A ferromagnet with one antiferromagnetic bond on a graph of six sites and eight bonds

For spins ½, Dᵢⱼ = 1/4 − Sᵢ·Sⱼ projects a pair on its singlet. Up to which K is the polarized state, of energy 0, a ground state?
  (a) H = D₁₃ + D₂₄ + D₃₅ + D₃₆ + D₄₅ + D₄₆ + D₅₆ − K·D₁₂
  (b) H = 3D₁₂ + D₁₃ + D₂₄ + D₃₅ + D₃₆ + D₄₅ + D₅₆ − K·D₄₆
  (c) H = D₁₂ + D₁₃ + D₂₄ + D₃₅ + D₃₆ + D₄₅ + D₅₆ − K·D₄₆
  (d) H = 2D₁₂ + 2D₂₄ + 2D₃₅ + 2D₃₆ + 2D₄₅ + 2D₄₆ + D₅₆ − K·D₁₃

Bounds are rounded outwards (lower ones down, upper ones up).

(a) By the octopus inequality of Caputo, Liggett and Richthammer, a star of positive couplings obeys Σᵢ JᵢDₖᵢ ≥ Σ JᵢJⱼDᵢⱼ/ΣJ, summed over the pairs of its ends, just as a star of conductances equals a mesh. Remove sites 3, 4, 5 and 6 in turn:
  D₁₃ + D₃₅ + D₃₆ ≥ (1/3)D₁₅ + (1/3)D₁₆ + (1/3)D₅₆, making (4/3)D₅₆
  D₂₄ + D₄₅ + D₄₆ ≥ (1/3)D₂₅ + (1/3)D₂₆ + (1/3)D₅₆, making (5/3)D₅₆
  (1/3)D₁₅ + (1/3)D₂₅ + (5/3)D₅₆ ≥ (1/21)D₁₂ + (5/21)D₁₆ + (5/21)D₂₆, making (4/7)D₁₆ and (4/7)D₂₆
  (4/7)D₁₆ + (4/7)D₂₆ ≥ (2/7)D₁₂, making (1/3)D₁₂
So H ≥ (1/3 − K)D₁₂, whatever the number of flipped spins.

One flipped spin with amplitudes cᵢ has 2⟨ψ|Dᵢⱼ|ψ⟩ = (cᵢ − cⱼ)². Take the network's voltages, in reverse order: c₁ = 6, c₂ = 0,
  c₆ = (c₁ + c₂)/2 = 3
  c₅ = (5c₆ + c₁ + c₂)/7 = 3
  c₄ = (c₂ + c₅ + c₆)/3 = 2
  c₃ = (c₁ + c₅ + c₆)/3 = 4
Then 2⟨ψ|H|ψ⟩ = 2² + 2² + 1² + 1² + 1² + 1² − 6²K = 12 − 36K. The threshold is exactly K = 1/3 ≈ 0.3333.

Subtracting the mean of c leaves this unchanged, and makes the squared norm 74 − 18²/6 = 20. At K = 1, then, the ground-state energy is at least 1/3 − 1 = −2/3 ≥ −0.6667 and at most (12 − 36)/(2·20) = −3/5 = −0.6. Numerically (uncertified) it is −0.618.

(b) Remove sites 1, 2, 3 and 5 in turn:
  3D₁₂ + D₁₃ ≥ (3/4)D₂₃
  (3/4)D₂₃ + D₂₄ ≥ (3/7)D₃₄
  (3/7)D₃₄ + D₃₅ + D₃₆ ≥ (3/17)D₄₅ + (3/17)D₄₆ + (7/17)D₅₆, making (20/17)D₄₅ and (24/17)D₅₆
  (20/17)D₄₅ + (24/17)D₅₆ ≥ (120/187)D₄₆, making (9/11)D₄₆
So H ≥ (9/11 − K)D₄₆.

The voltages are c₄ = 11, c₆ = 0,
  c₅ = (5c₄ + 6c₆)/11 = 5
  c₃ = (7c₅ + 7c₆ + 3c₄)/17 = 4
  c₂ = (4c₄ + 3c₃)/7 = 8
  c₁ = (3c₂ + c₃)/4 = 7
Then 2⟨ψ|H|ψ⟩ = 3·1² + 3² + 3² + 1² + 4² + 6² + 5² − 11²K = 99 − 121K. The threshold is exactly K = 9/11 ≈ 0.8182.

The squared norm becomes 275 − 35²/6 = 425/6. At K = 1, then, the ground-state energy is at least 9/11 − 1 = −2/11 ≥ −0.1819 and at most (99 − 121)/(2·(425/6)) = −66/425 ≤ −0.1552. Numerically it is −0.159.

(c) Remove sites 1, 2, 3 and 5 in turn:
  D₁₂ + D₁₃ ≥ (1/2)D₂₃
  (1/2)D₂₃ + D₂₄ ≥ (1/3)D₃₄
  (1/3)D₃₄ + D₃₅ + D₃₆ ≥ (1/7)D₄₅ + (1/7)D₄₆ + (3/7)D₅₆, making (8/7)D₄₅ and (10/7)D₅₆
  (8/7)D₄₅ + (10/7)D₅₆ ≥ (40/63)D₄₆, making (7/9)D₄₆
So H ≥ (7/9 − K)D₄₆.

The voltages are c₄ = 9, c₆ = 0,
  c₅ = (4c₄ + 5c₆)/9 = 4
  c₃ = (3c₅ + 3c₆ + c₄)/7 = 3
  c₂ = (2c₄ + c₃)/3 = 7
  c₁ = (c₂ + c₃)/2 = 5
Then 2⟨ψ|H|ψ⟩ = 2² + 2² + 2² + 1² + 3² + 5² + 4² − 9²K = 63 − 81K. The threshold is exactly K = 7/9 ≈ 0.7778.

The squared norm becomes 180 − 28²/6 = 148/3. At K = 1, then, the ground-state energy is at least 7/9 − 1 = −2/9 ≥ −0.2223 and at most (63 − 81)/(2·(148/3)) = −27/148 ≤ −0.1824. Numerically it is −0.188.

(d) Remove sites 2, 4, 5 and 6 in turn:
  2D₁₂ + 2D₂₄ ≥ D₁₄
  D₁₄ + 2D₄₅ + 2D₄₆ ≥ (2/5)D₁₅ + (2/5)D₁₆ + (4/5)D₅₆, making (9/5)D₅₆
  (2/5)D₁₅ + 2D₃₅ + (9/5)D₅₆ ≥ (4/21)D₁₃ + (6/35)D₁₆ + (6/7)D₃₆, making (4/7)D₁₆ and (20/7)D₃₆
  (4/7)D₁₆ + (20/7)D₃₆ ≥ (10/21)D₁₃, making (2/3)D₁₃
So H ≥ (2/3 − K)D₁₃.

The voltages are c₁ = 6, c₃ = 0,
  c₆ = (5c₃ + c₁)/6 = 1
  c₅ = (10c₃ + 9c₆ + 2c₁)/21 = 1
  c₄ = (2c₅ + 2c₆ + c₁)/5 = 2
  c₂ = (c₁ + c₄)/2 = 4
Then 2⟨ψ|H|ψ⟩ = 2·2² + 2·2² + 2·1² + 2·1² + 2·1² + 2·1² − 6²K = 24 − 36K. The threshold is exactly K = 2/3 ≈ 0.6667.

The squared norm becomes 58 − 14²/6 = 76/3. At K = 1, then, the ground-state energy is at least 2/3 − 1 = −1/3 ≥ −0.3334 and at most (24 − 36)/(2·(76/3)) = −9/38 ≤ −0.2368. Numerically it is −0.244.